The binding threshold of a Mie (8, 3) potential in three dimensions

(a) A particle in three dimensions has H = −∇² + V with V = gP and P = 1/r⁸ − 1/r³ (ħ²/2m = 1). Enclose the coupling g* > 0 above which it has a negative level with angular momentum ℓ = 1.
(b) As in (a), with ℓ = 2.
(c) As in (a), with ℓ = 3.

Bounds are rounded outwards (lower ones down, upper ones up). Gaps and percentages come from the rounded numbers as printed.

(a) Writing ψ = rYf(r), with Y a spherical harmonic, makes f a radial function in 5 dimensions, with ∇²f = f″ + 4f′/r and weight r⁴. For real W(r), integrating ‖f′ + Wf‖² by parts gives H = A†A + U, with A = d/dr + W and U = V + div W − W², where div W = W′ + 4W/r (it is enough to treat f that vanish near r = 0). As A†A ≥ 0, H ≥ inf U, and a number lies under U if the difference can be written with no negative term. If U ≥ 0 at some g, nothing binds there or at any smaller g.

At g = 6, W = 3/r − 3/r² has
  div W = 9/r² − 6/r³ and W² = 9/r² − 18/r³ + 9/r⁴
  r⁸U = 6r⁵ − 9r⁴ + 6 = r(r − 4/3)²(6r² + 7r + 8) + (80/9)(r − 4/5)² + 14/45 ≥ 0
so g* ≥ 6.

At g = 9, W = 3/r − 5/(2r²) − 5/(2r⁴) has
  div W = 9/r² − 5/r³ and W² = 9/r² − 15/r³ + 25/(4r⁴) − 15/r⁵ + 25/(2r⁶) + 25/(4r⁸)
  r⁸U = r⁵ − 25r⁴/4 + 15r³ − 25r²/2 + 11/4 = (r − 1)²[r(r − 17/8)² + 63r/64 + 11/4] ≥ 0
so g* ≥ 9.

Take f = (1 + r)φ with φ = r⁴ e^(−3r). Averaging over the normalized φ², ⟨rⁿ⁺¹⟩/⟨rⁿ⟩ = (n + 13)/6, so ⟨1/r⁸⟩ = 162/1925, ⟨1/r⁷⟩ = 27/385, ⟨1/r⁶⟩ = 27/385, ⟨1/r³⟩ = 9/55, ⟨1/r²⟩ = 3/11, ⟨1/r⟩ = 1/2, ⟨r⟩ = 13/6 and ⟨r²⟩ = 91/18. Then
  kinetic = ⟨9r² − 12r − 20 + 16/r + 16/r²⟩ = 91/2 − 26 − 20 + 8 + 48/11 = 261/22
  potential/g = ⟨−1/r − 2/r² − 1/r³ + 1/r⁶ + 2/r⁷ + 1/r⁸⟩ = −1/2 − 6/11 − 9/55 + 27/385 + 54/385 + 162/1925 = −503/550
so it binds once g > (261/22)/(503/550) = 6525/503, and g* ≤ 6525/503 < 12.98.

So 9.00 ≤ g* ≤ 12.98, a gap of 43% of g* itself. Numerically (uncertified) g* ≈ 9.177. On the same scale the lower bounds 6.00 and 9.00 miss it by 35% and 1.9%, and the upper by 41%.

(b) Writing ψ = r²Yf(r), with Y a spherical harmonic, makes f a radial function in 7 dimensions, with ∇²f = f″ + 6f′/r and weight r⁶. For real W(r), integrating ‖f′ + Wf‖² by parts gives H = A†A + U, with A = d/dr + W and U = V + div W − W², where div W = W′ + 6W/r (it is enough to treat f that vanish near r = 0).

At g = 9, W = 5/(2r) has
  div W = 25/(2r²) and W² = 25/(4r²)
  r⁸U = 25r⁶/4 − 9r⁵ + 9 = (r − 4/3)²(25r⁴/4 + 23r³/3 + 2187r²/256 + 243r/32 + 81/16) + 607r⁴/768 + 673r³/432 ≥ 0
so g* ≥ 9.

At g = 13, W = 4/r − 3/r² has
  div W = 20/r² − 12/r³ and W² = 16/r² − 24/r³ + 9/r⁴
  r⁸U = 4r⁶ − r⁵ − 9r⁴ + 13 = (r − 4/3)²(4r⁴ + 29r³/3 + 29r²/3 + 232r/27 + 464/81) + 2053/729 ≥ 0
so g* ≥ 13.

At g = 37/2, W = 5/r − 10/(3r²) − 11/(3r⁴) has
  div W = 25/r² − 40/(3r³) − 22/(3r⁵) and W² = 25/r² − 100/(3r³) + 100/(9r⁴) − 110/(3r⁵) + 220/(9r⁶) + 121/(9r⁸)
  r⁸U = 3r⁵/2 − 100r⁴/9 + 88r³/3 − 220r²/9 + 91/18 = (r − 1)²[(3/2)r(r − 73/27)² + 157r/243 + 26/9] + 4(r − 35/48)² + 23/576 ≥ 0
so g* ≥ 37/2.

Take f = (1 + 2r)φ with φ = r³ e^(−3r). Averaging over the normalized φ², ⟨rⁿ⁺¹⟩/⟨rⁿ⟩ = (n + 13)/6, so ⟨1/r⁸⟩ = 162/1925, ⟨1/r⁷⟩ = 27/385, ⟨1/r⁶⟩ = 27/385, ⟨1/r³⟩ = 9/55, ⟨1/r²⟩ = 3/11, ⟨1/r⟩ = 1/2, ⟨r⟩ = 13/6 and ⟨r²⟩ = 91/18. Then
  kinetic = ⟨36r² − 60r − 11 + 30/r + 9/r²⟩ = 182 − 130 − 11 + 15 + 27/11 = 643/11
  potential/g = ⟨−4/r − 4/r² − 1/r³ + 4/r⁶ + 4/r⁷ + 1/r⁸⟩ = −2 − 12/11 − 9/55 + 108/385 + 108/385 + 162/1925 = −5023/1925
so it binds once g > (643/11)/(5023/1925) = 112525/5023, and g* ≤ 112525/5023 < 22.5.

So 18.5 ≤ g* ≤ 22.5, a gap of 21% of g* itself. Numerically (uncertified) g* ≈ 19.00. On the same scale the lower bounds 9.0, 13.0 and 18.5 miss it by 53%, 32% and 2.6%, and the upper by 18%.

(c) Writing ψ = r³Yf(r), with Y a spherical harmonic, makes f a radial function in 9 dimensions, with ∇²f = f″ + 8f′/r and weight r⁸. For real W(r), integrating ‖f′ + Wf‖² by parts gives H = A†A + U, with A = d/dr + W and U = V + div W − W², where div W = W′ + 8W/r (it is enough to treat f that vanish near r = 0).

At g = 16, W = 7/(2r) has
  div W = 49/(2r²) and W² = 49/(4r²)
  r⁸U = 49r⁶/4 − 16r⁵ + 16 = (r − 4/3)²(49r⁴/4 + 243r³/16 + 243r²/16 + 27r/2 + 9) + 71r⁵/48 + 509r⁴/144 ≥ 0
so g* ≥ 16.

At g = 27, W = 7/r − 6/r² has
  div W = 49/r² − 36/r³ and W² = 49/r² − 84/r³ + 36/r⁴
  r⁸U = 21r⁵ − 36r⁴ + 27 = (r − 11/8)²(21r³ + 87r²/4 + 1287r/64 + 1815/128) + 3993r/4096 + 1569/8192 ≥ 0
so g* ≥ 27.

At g = 31, W = 13/(2r) − 7/(2r²) − 5/r⁴ has
  div W = 91/(2r²) − 21/r³ − 20/r⁵ and W² = 169/(4r²) − 91/(2r³) + 49/(4r⁴) − 65/r⁵ + 35/r⁶ + 25/r⁸
  r⁸U = 13r⁶/4 − 13r⁵/2 − 49r⁴/4 + 45r³ − 35r² + 6 = r(r − 1)²[(13/4)r(r − 1)² + (13/2)(r − 75/52)² + 199/416] + (49/6)(r − 6/7)² + r²/3 ≥ 0
so g* ≥ 31.

Take f = φ = r⁷ e^(−6r). Averaging over the normalized φ², ⟨rⁿ⁺¹⟩/⟨rⁿ⟩ = (n + 23)/12, so ⟨1/r⁸⟩ = 20736/621775, ⟨1/r³⟩ = 72/385, ⟨1/r²⟩ = 24/77 and ⟨1/r⟩ = 6/11. Then
  kinetic = ⟨36 − 84/r + 49/r²⟩ = 36 − 504/11 + 168/11 = 60/11
  potential/g = ⟨−1/r³ + 1/r⁸⟩ = −72/385 + 20736/621775 = −95544/621775
so it binds once g > (60/11)/(95544/621775) = 282625/7962, and g* ≤ 282625/7962 < 35.5.

So 31.0 ≤ g* ≤ 35.5, a gap of 14% of g* itself. Numerically (uncertified) g* ≈ 32.26. On the same scale the lower bounds 16.0, 27.0 and 31.0 miss it by 50%, 16% and 3.9%, and the upper by 10%.